The first gap of a non-separable three-dimensional optical lattice, without searching the zone

An atom in the infinite continuum has H = −(∂x² + 2∂y² + ∂z²) + V, of period 2π in each coordinate, with

V = −2.5 C₁ − 2 C₂ − 2.5 C₃ − 0.5 C₄ − 0.8 C₅ − 0.6 C₆
C₁ = cos x
C₂ = cos y
C₃ = cos z
C₄ = cos x cos z
C₅ = cos 2x cos y
C₆ = cos x cos y cos 2z

All quantities are dimensionless, and Eₙ(k) is the nth Bloch level. Bound Δ = min E₂(k) − max E₁(k).

Bounds are rounded outwards (lower ones down, upper ones up). Percentages and bounds on Δ come from the printed numbers.

First compare with separable potentials. For factors in [−1, 1], a product falls short of 1 by at most the sum of their shortfalls, and is at most the mean of their squares. Both bounds are exact at the origin:

−1 + cos x + cos z ≤ C₄ ≤ 1/2 + (1/4) cos 2x + (1/4) cos 2z
−1 + cos 2x + cos y ≤ C₅ ≤ 1/2 + (1/4) cos 4x + (1/4) cos 2y
−2 + cos x + cos y + cos 2z ≤ C₆ ≤ 1/2 + (1/6) cos 2x + (1/6) cos 2y + (1/6) cos 4z
V ≥ V₋ = −0.95 − 2.5 cos x − 0.225 cos 2x − 0.2 cos 4x − 2 cos y − 0.3 cos 2y − 2.5 cos z − 0.125 cos 2z − 0.1 cos 4z
V ≤ V₊ = 2.5 − 3.6 cos x − 0.8 cos 2x − 3.4 cos y − 3 cos z − 0.6 cos 2z

Their bands are sums of one-dimensional bands, whose edges are periodic or antiperiodic levels. Leaving out the constants:

axis | V₋: band 1 starts above | V₋: band 2 starts above | V₊: band 1 ends below
x | −1.546 | 0.565 | −2.712
y | −0.817 | 1.261 | −1.683
z | −1.501 | 0.519 | −2.108

So E₁ ≤ 2.5 − 2.712 − 1.683 − 2.108 = −4.003 and, exciting along z, E₂ ≥ −0.95 − 1.546 − 0.817 + 0.519 = −2.794. That proves Δ ≥ 1.209.

Next put walls at x, y, z = ±π. Every Bloch state is allowed by free (Neumann) walls, and every state within hard (Dirichlet) walls obeys any Bloch condition. So at all k, E₂ is at least the second free level N₂, and E₁ at most the first hard level D₁. The box's states separate by parity. Term by term, V ≥ v = −(2.5×1 + 2×1 + 2.5×1 + 0.5×1 + 0.8×1 + 0.6×1) = −8.9.

The factor cosⁿ(x/2) vanishes on the walls, and has ⟨−∂x²⟩ = n²/(8n − 4) and ⟨cos hx⟩ = n!²/[(n − h)!(n + h)!]. The product with n = 5, 2 and 4 has kinetic energy 25/36 + 2/3 + 4/7, and ⟨C₁⟩ = 5/6, ⟨C₂⟩ = 2/3, ⟨C₃⟩ = 4/5, ⟨C₄⟩ = 2/3, ⟨C₅⟩ = 20/63 and ⟨C₆⟩ = 2/9. So D₁ ≤ −4.204, which with the bound from V₋ gives Δ ≥ 1.41.

N₂ is the least of the second all-even free level and the other parities' lowest ones.

In large bases of sines and cosines, Ritz's method and a Schur complement, with V ≥ −8.9 on the omitted functions, give:

walls | first function | its energy | lowest level | second level
free | 1 | 0 | [−4.328, −4.327] | [−0.568, −0.567]
free | sin(z/2) | 1.5 | [−1.97846, −1.97845] | –
free | sin(y/2) | 1.5 | [−1.974, −1.973] | –
free | sin(x/2) | 1.5 | [−1.774, −1.773] | –
free | sin(y/2) sin(z/2) | 3 | [0.091, 0.092] | –
free | sin(x/2) sin(z/2) | 2.875 | [0.316, 0.317] | –
free | sin(x/2) sin(y/2) | 3 | [0.032, 0.033] | –
free | sin(x/2) sin(y/2) sin(z/2) | 4.375 | [1.994, 1.995] | –
hard | cos(x/2) cos(y/2) cos(z/2) | −2.625 | [−4.28851, −4.28850] | –

So N₂ ≥ −1.97846, from the sin(z/2) level, D₁ ≤ −4.28850, and Δ ≥ 2.31004. Conversely, E₂ ≤ −1.97845 at k = (0, 0, 1/2) and E₁ ≥ −4.28851 at (1/2, 1/2, 1/2), so Δ ≤ 2.31006. Reflected in the walls, a box's states are Bloch states, and here the walls lose nothing within the precision. Smaller bases, with at least one function for each level, fall short of that upper bound on Δ as follows.

kinetic energy up to | free functions | N₂ ≥ | D₁ ≤ | Δ ≥ | relative shortfall | time
1 | 10 | −8.08 | −2.62 | −5.46 | 336% | 40 ms
2.5 | 26 | −6.63 | −2.62 | −4.01 | 274% | 0.1 s
5 | 59 | −4.93 | −3.99 | −0.94 | 141% | 65 ms
10 | 138 | −2.09 | −4.24 | 2.15 | 6.9% | 42 ms
20 | 343 | −1.9791 | −4.2878 | 2.3087 | 0.059% | 82 ms
40 | 907 | −1.97846 | −4.28850 | 2.31004 | 0.00087% | 0.2 s

Moving one pair of walls to 0 and 2π gives N₂ ≥ −4.327 and D₁ ≤ −1.698 for x; N₂ ≥ −4.291 and D₁ ≤ −1.97 for y; N₂ ≥ −4.327 and D₁ ≤ −1.924 for z. Each of these fails to separate the bands.